A particle in a polyomino of 13 squares with one partition

· · A · ·
B C D E F
G H I J K
· L M · ·

A to M are unit squares. A wall of zero thickness stands between G and H. Bound the lowest eigenvalue λ of the continuum −∇² in the lettered region, with ψ = 0 on its walls. How is the kinetic energy shared between the directions?

Bounds, including the ranges in percent, are rounded outwards (lower ones down, upper ones up). Gaps and those ranges come from the printed bounds.

Enlarging the region lowers λ, so the enclosing 5×4 box gives λ ≥ π²(1/25 + 1/16) ≥ 1.011. Rounding it into a disc of the same area 13 also lowers it (Faber–Krahn), so λ ≥ 2.4048²π/13 ≥ 1.397. Along a wall-to-wall chord of length ℓ, the kinetic energy is at least π²/ℓ² per unit probability. Summed over the axis-parallel chords through a point, 1/ℓ² is 1/25 + 1/16 = 41/400 in D; 1/16 + 1/16 = 1/8 in I; 1/25 + 1/9 = 34/225 in C; 1/16 + 1/9 = 25/144 in H; 1/25 + 1/4 = 29/100 in B, E and F; 1/16 + 1/4 = 5/16 in J, K and M; and no less in A, G and L. So λ ≥ 41π²/400 ≥ 1.011.

The inscribed 4×2 rectangle CDEFHIJK gives λ ≤ 5π²/16 ≤ 3.085. A better trial state mixes the normalized ground states of three rectangles, each extended by zero: u₁ on CDEFHIJK (4×2, level 3.085), u₂ on CDHILM (2×3, level 3.565) and u₃ on ADIM (1×4, level 10.49). Where they overlap, (∫uᵢuⱼ, ∫∇uᵢ·∇uⱼ) is (0.486, 0.834) for u₁u₂; (0.491, 0.607) for u₁u₃; (0.534, 1.65) for u₂u₃. These are rounded to the safe side, and ψ = 10u₁ + 6u₂ + u₃ has ∫ψ² ≥ 211.548 and ∫|∇ψ|² ≤ 579.35, so λ ≤ 2.739.

Hersch's method gives each shared edge its own number p, and adds p∫ψ² over that edge to the energy on one side and −p∫ψ² on the other, which changes nothing in total. Each square then separates into intervals with these Robin coefficients at their ends (∞ at walls), and λ is at least the lowest square's level. The table gives each interval's two coefficients and its ground state, with rounded constants and coordinates measured within the square, and adds up the exact levels, each rounded down.

square | x ends: ground state | y ends: ground state | level ≥
A | (∞, ∞): sin(πx) | (−2.79, ∞): sinh(2.77(1−y)) | 9.869 − 7.663 = 2.206
B | (∞, −2): sinh(1.92x) | (2.79, ∞): sin(2.43(1−y)) | −3.668 + 5.884 = 2.216
C | (2, −0.76): sinh(0.446x + 0.23) | (−0.03, ∞): sin(1.55(1−y)) | −0.199 + 2.407 = 2.208
D | (0.76, 0.57): cos(1.09x − 0.61) | (−0.22, 2.79): sin(1.01(1−y) + 0.35) | 1.188 + 1.018 = 2.206
E | (−0.57, 1.09): sinh(0.294(1−x) + 0.28) | (−0.08, ∞): sin(1.52(1−y)) | −0.087 + 2.304 = 2.217
F | (−1.09, ∞): sinh(0.524(1−x)) | (0.02, ∞): sin(1.58(1−y)) | −0.275 + 2.507 = 2.232
G | (∞, ∞): sin(πx) | (∞, −2.79): sinh(2.77y) | 9.869 − 7.663 = 2.206
H | (∞, −0.4): sin(1.26x) | (0.72, 0.03): cos(0.782y − 0.74) | 1.598 + 0.611 = 2.209
I | (0.4, 0.74): cos(1.01x − 0.38) | (1.34, 0.22): cos(1.09y − 0.89) | 1.019 + 1.184 = 2.203
J | (−0.74, 1.07): sinh(0.646(1−x) + 0.70) | (∞, 0.08): sin(1.62y) | −0.418 + 2.624 = 2.206
K | (−1.07, ∞): sinh(0.461(1−x)) | (∞, −0.02): sin(1.56y) | −0.213 + 2.427 = 2.214
L | (∞, −0.47): sin(1.20x) | (∞, −0.72): sin(0.891y) | 1.431 + 0.794 = 2.225
M | (0.47, ∞): sin(1.82(1−x)) | (∞, −1.34): sinh(1.05y) | 3.323 − 1.093 = 2.230

Hence λ ≥ 2.203, set by I. Subdividing tightens this. Each row below uses the optimal p on its grid for the lower bound, and Rayleigh–Ritz with piecewise biquadratic functions for the upper one. Graded parts grow as 1:3:5:… from both ends.

parts per side | numbers p | functions | lower | upper | gap/upper | time
1 | 16 | 33 | 2.209 | 2.419 | 8.7% | 8 ms
2 equal | 84 | 169 | 2.268 | 2.392 | 5.2% | 20 ms
4 equal | 376 | 753 | 2.320 | 2.381 | 2.6% | 50 ms
8 equal | 1584 | 3169 | 2.348 | 2.376 | 1.2% | 0.2 s
8 graded | 1584 | 3169 | 2.359 | 2.374 | 0.63% | 0.2 s
16 graded | 6496 | 12993 | 2.3685 | 2.3725 | 0.17% | 0.6 s

The certificate's 2.203 closes 83% of the gap between Faber–Krahn's 1.397 and the upper bound 2.3725.

Let T be the ground state's kinetic energy along the x axis. Multiplying that term by t is the same as dividing lengths along the axis by √t, and the new level is at most 2.3725 + (t − 1)T.

t | lower | upper | hence
0.25 | 1.3922 | 1.3960 | T ≤ 1.31
0.64 | 1.9792 | 1.9849 | T ≤ 1.10
0.81 | 2.1742 | 2.1805 | T ≤ 1.05
1.21 | 2.5553 | 2.5623 | T ≥ 0.870
1.44 | 2.7439 | 2.7511 | T ≥ 0.844
4 | 4.3934 | 4.4030 | T ≥ 0.673

With 2.3685 ≤ λ ≤ 2.3725, T is 36% to 45% of λ along x (the best trial state has 40.2%).